One proton and five neutrons in the 0d5/2 shell with a Gaussian force: bounds on the lowest T = 2 level

One proton and five neutrons occupy one j = 5/2 orbit, a finite basis of 12 states, as in the simplest model of ²²F on a ¹⁶O core. In MeV,
H = −2 n₀ − 1.37 n₁ − 1.31 n₂ − 1.75 n₃ − 0.59 n₄ − 2.95 n₅,
where n_J counts the pairs of angular momentum J = 0, …, 5 (isospin 1 for even J, 0 for odd). The pair energies come, scaled and rounded, from an attraction ∝ exp(−r²/μ²) that acts only in even partial waves, with μ = 2 in units of the oscillator length. Bound E, the lowest of the five levels with isospin T = 2 and any total spin I.

Bounds are rounded outwards (lower ones down, upper ones up), and the certificate's collected terms down. Gaps and percentages come from the printed numbers.

⟨H⟩ depends only on the mean n_J ≥ 0, so minimizing it under any conditions that every state obeys bounds E from below. There are 6·5/2 = 15 pairs, so E ≥ 15·(−2.95) = −44.25. Written as a sum over pairs, T² fixes Y = n₀ + n₂ + n₄ at T(T + 1)/2 + 3·6·4/8 = 12. These sum rules give −32.85, at n₀ = 12 and n₅ = 3.

The square of the rank-k multipole operator (k = 1, …, 5) can't be negative. Recoupled into pairs, it is G_k = 6 + 2 Σ R_k(J) n_J ≥ 0, with R_k(J) = −6(−1)^J{5/2 5/2 J; 5/2 5/2 k} (a 6j symbol). The isovector one (k ≥ 1) is G′_k = 18 + 2 (Σ_(J even) − 3 Σ_(J odd)) R_k(J) n_J ≥ 0. The SO(5) quasi-spin Casimir gives n₀ = [(6 − v)(12 − v)/4 + t(t + 1) − 6]/6 at seniority v and reduced isospin t. State counting allows (v, t) = (2, 1) and (2, 0), with n₀ = 1 and 2/3, so 2/3 ≤ n₀ ≤ 1.

Of these 12 inequalities the minimum violates seven. Each step imposes the violated one that raises the bound most. Only the closest runners-up are named, and bounds come from the unrounded minima.
1. G₅ = 6 − (462 n₀ − 330 n₁ + 165 n₂ − 55 n₃ + 11 n₄ − n₅)/231 is −18.0 there. Imposing G₅ ≥ 0 gives E ≥ −21.81, at n₂ ≈ 8.16, n₄ ≈ 3.84 and n₅ = 3. In its place, G₁ (which was −14) would give −24.39, n₀ ≤ 1 would give −25.26 and G₃ (which was −17) would give −28.64.
2. G₄ = 6 + (42 n₀ − 6 n₁ − 21 n₂ + 19 n₃ − 7 n₄ + n₅)/21 is −3.30 there. Imposing G₄ ≥ 0 gives E ≥ −21.27, at n₀ ≈ 0.770, n₂ ≈ 5.91, n₄ ≈ 5.32 and n₅ = 3. In its place, n₀ ≥ 2/3 would give −21.35 and G′₁ (which was −4.5) would give −21.78.
3. G′₁ = 18 − (70 n₀ − 186 n₁ + 46 n₂ − 66 n₃ − 10 n₄ + 150 n₅)/35 is −2.64 there. Imposing G′₁ ≥ 0 gives E ≥ −21.15, at n₀ ≈ 0.921, n₁ ≈ 0.369, n₂ ≈ 6.25, n₄ ≈ 4.83 and n₅ ≈ 2.63.
Now all 12 hold. For a certificate, subtract the conditions with rounded multipliers, collect terms, and give all 15 pairs the lowest coefficient:
H ≥ H − 0.8327 G₅ − 0.1373 G₄ − 0.04581 G′₁ − 2.246 (Y − 12)
≥ 20.3074 − 2.7636 n₀ − 2.7638 n₁ − 2.7638 n₂ − 2.1589 n₃ − 2.7637 n₄ − 2.7639 n₅
≥ 20.3074 − 15·2.7639 ≥ −21.16. The unrounded certificate, which isn't printed, proves the stronger −21.15.
Leaving out one group at a time, the linear program falls to −21.88 without the odd-rank G_k, to −21.27 without the G′_k and to −21.21 without the even-rank G_k, and can spare seniority.

Trial states in this sector bound E from above. The best T = 2 vector in 6 determinants (7 ms), with n_J ≈ 1.00, 0.57, 3.75, 0.64, 7.25, 1.79, gives E ≤ −18.37. The best vector's excess of 2.79 MeV over −21.16 comes from the certificate's terms (multiplier times value in the unrounded state), led by 0.8327·1.95 for G₅ (58%), 0.04581·9.71 for G′₁ (16%), 0.605·0.639 for n₃ (14%) and 0.1373·2.33 for G₄ (11%). The other 1% is rounding and smaller terms.

For O of the form a†a†a† (T1) or a†a†a (T2), the three-body terms of O†O + OO† ≥ 0 cancel, which leaves 25 matrix conditions on the n_J, of size ≤ 6. Step 3 violates ten, above all T2 at rank 7/2 and isospin 1/2. That one implies −15 n₀ + 180 n₁ − 46 n₂ + 196 n₃ + 28 n₄ − 64 n₅ ≥ 0, where step 3 has −268, and this cut alone gives −19.93. With all 25, a minimum (uncertified) has n_J ≈ 1.00, 0.41, 4.98, 0.68, 6.02, 1.91.
conditions | E ≥ | gap | time
sum rules | −32.85 | 614% | <1 ms
linear program | −21.15 | 118% | 2 ms
+ T1 | −19.61 | 53% | 20 ms
+ T2 | −19.47 | 47% | 40 ms
Gaps to the upper bound are shares of the 2.36 MeV spread of the pair energies. So −19.47 ≤ E ≤ −18.37 MeV, with the lower bound from the T2 row, whose own certificate isn't printed.

With one proton, other numbers of neutrons and the least isospin that each allows, the two lower bounds and the upper one are:
neutrons | levels | linear program | + T1, T2 | E ≤
3 | 13 | −11.42 | −10.57 | −9.55
4 | 11 | −16.04 | −14.89 | −14.10
5 | 5 | −21.15 | −19.47 | −18.37
6 | 1 | −24.76 | −24.76 | −24.30
The second difference E(4) + E(6) − 2E(5) is therefore between −2.91 and 0.54 MeV. Its sign is left open.